Bounds without integrals for a linear rotor in an axial field

(a) A linear rotor has H = L² + V with V = −2 cos θ + 10 cos²θ, in units of its rotational constant. E₀ is its lowest energy with L_z = 2. Enclose E₀ between the extremes of local energies.
(b) As in (a), with V = −6 cos θ + 10 cos²θ.
(c) As in (a), with V = −16 cos θ + 10 cos²θ.

Bounds are rounded outwards (lower ones down, upper ones up). Gaps and percentages come from the rounded numbers as printed.

(a) Writing ψ = f(θ) sin²θ e^(2iϕ) turns H into −∇² + V on f, where ∇²f = f″ + 5f′ cot θ, with weight sin⁵θ, and V gains the constant 6. With c = cos θ ∈ [−1, 1] and the constant 6 included, V = 10c² − 2c + 6.

The positive function φ = exp(−∫W dθ) has the local energy U = Hφ/φ = V + div W − W², where div W = W′ + 5W cot θ. Barta's inequality gives E₀ ≥ inf U. If φ has finite energy, its energy is an average of U, so E₀ ≤ sup U too.

With W = ac sin θ, U = a²c⁴ + (−a² + 7a + 10)c² − 2c + 6 − a, and inf U is largest near a = −0.917. For W = −c sin θ,
  div W = 1 − 7c² and W² = c² − c⁴
  U = c⁴ + 2c² − 2c + 7
  U − 13/2 = c⁴ + 2c² − 2c + 1/2 = 2(c − 1/2)² + c⁴ ≥ 0
so E₀ ≥ 13/2 = 6.5.

The same form can make sup U small instead. For W = −(5c/3) sin θ,
  div W = 5/3 − 35c²/3 and W² = 25c²/9 − 25c⁴/9
  U = 25c⁴/9 − 40c²/9 − 2c + 23/3
  8 − U = −25c⁴/9 + 40c²/9 + 2c + 1/3 = (c + 1)[(c + 1/4)²(6425/1584 − 25c/9) + (175/1584)(c − 17/20)²] ≥ 0
so E₀ ≤ 8. Here φ is smooth and bounded.

So 6.50 ≤ E₀ ≤ 8.00, a gap of 21% of the height above the bottom of the well (7.31). Numerically (uncertified) E₀ ≈ 7.208. On the same scale the lower bound misses it by 9.7%, and the upper by 11%.

(b) With c = cos θ ∈ [−1, 1] and the constant 6 included, V = 10c² − 6c + 6.

With W = (bc + a) sin θ, U = b²c⁴ + 2abc³ + (a² − b² + 7b + 10)c² + (−2ab + 6a − 6)c − a² − b + 6, and inf U is largest near a = 0.716 and b = −1.23. For W = (18/25 − 123c/100) sin θ,
  div W = −861c²/100 + 108c/25 + 123/100 and W² = −15129c⁴/10000 + 1107c³/625 + 1989c²/2000 − 1107c/625 + 324/625
  U = 15129c⁴/10000 − 1107c³/625 + 791c²/2000 + 57c/625 + 16779/2500
  U − 67/10 = (c − 2/3)²[(15129/10000)(c + 10/123)² + 519/40000] + (9/320)(c + 2/9)² ≥ 0
so E₀ ≥ 67/10 = 6.7.

The same form can make sup U small instead. For W = (5/6 − 5c/3) sin θ,
  div W = −35c²/3 + 5c + 5/3 and W² = −25c⁴/9 + 25c³/9 + 25c²/12 − 25c/9 + 25/36
  U = 25c⁴/9 − 25c³/9 − 15c²/4 + 16c/9 + 251/36
  43/6 − U = −25c⁴/9 + 25c³/9 + 15c²/4 − 16c/9 + 7/36 = (c − 1/5)²[(c + 1)(40/9 − 25c/9) + 1/24] + (1/24)(c − 3/5)² ≥ 0
so E₀ ≤ 43/6 < 7.17. Here φ is smooth and bounded.

So 6.70 ≤ E₀ ≤ 7.17, a gap of 6.1% of the height above the bottom of the well (7.66). Numerically (uncertified) E₀ ≈ 6.757. On the same scale the lower bound misses it by 0.74%, and the upper by 5.4%.

(c) With c = cos θ ∈ [−1, 1] and the constant 6 included, V = 10c² − 16c + 6.

With W = (bc + a) sin θ, U = b²c⁴ + 2abc³ + (a² − b² + 7b + 10)c² + (−2ab + 6a − 16)c − a² − b + 6, and inf U is largest near a = 1.78 and b = −1.14. For W = (7/4 − 11c/10) sin θ,
  div W = −77c²/10 + 21c/2 + 11/10 and W² = −121c⁴/100 + 77c³/20 − 741c²/400 − 77c/20 + 49/16
  U = 121c⁴/100 − 77c³/20 + 1661c²/400 − 33c/20 + 323/80
  U − 1711/450 = (c − 1/3)²[(121/100)(c − 83/66)² + 17/225] + (77/5400)(c + 1) ≥ 0
so E₀ ≥ 1711/450 > 3.80.

The same form can make sup U small instead. For W = (7/3 − 7c/3) sin θ,
  div W = −49c²/3 + 14c + 7/3 and W² = −49c⁴/9 + 98c³/9 − 98c/9 + 49/9
  U = 49c⁴/9 − 98c³/9 − 19c²/3 + 80c/9 + 26/9
  39/8 − U = (c − 2/5)²[(c + 1)(539/45 − 49c/9) + 682/1575] + (32/1575)(c − 11/80)² ≥ 0
so E₀ ≤ 39/8 < 4.88. Here φ is smooth and bounded.

So 3.80 ≤ E₀ ≤ 4.88, a gap of 10% of the height above the bottom of the well (10.3). Numerically (uncertified) E₀ ≈ 3.944. On the same scale the lower bound misses it by 1.4%, and the upper by 9.1%.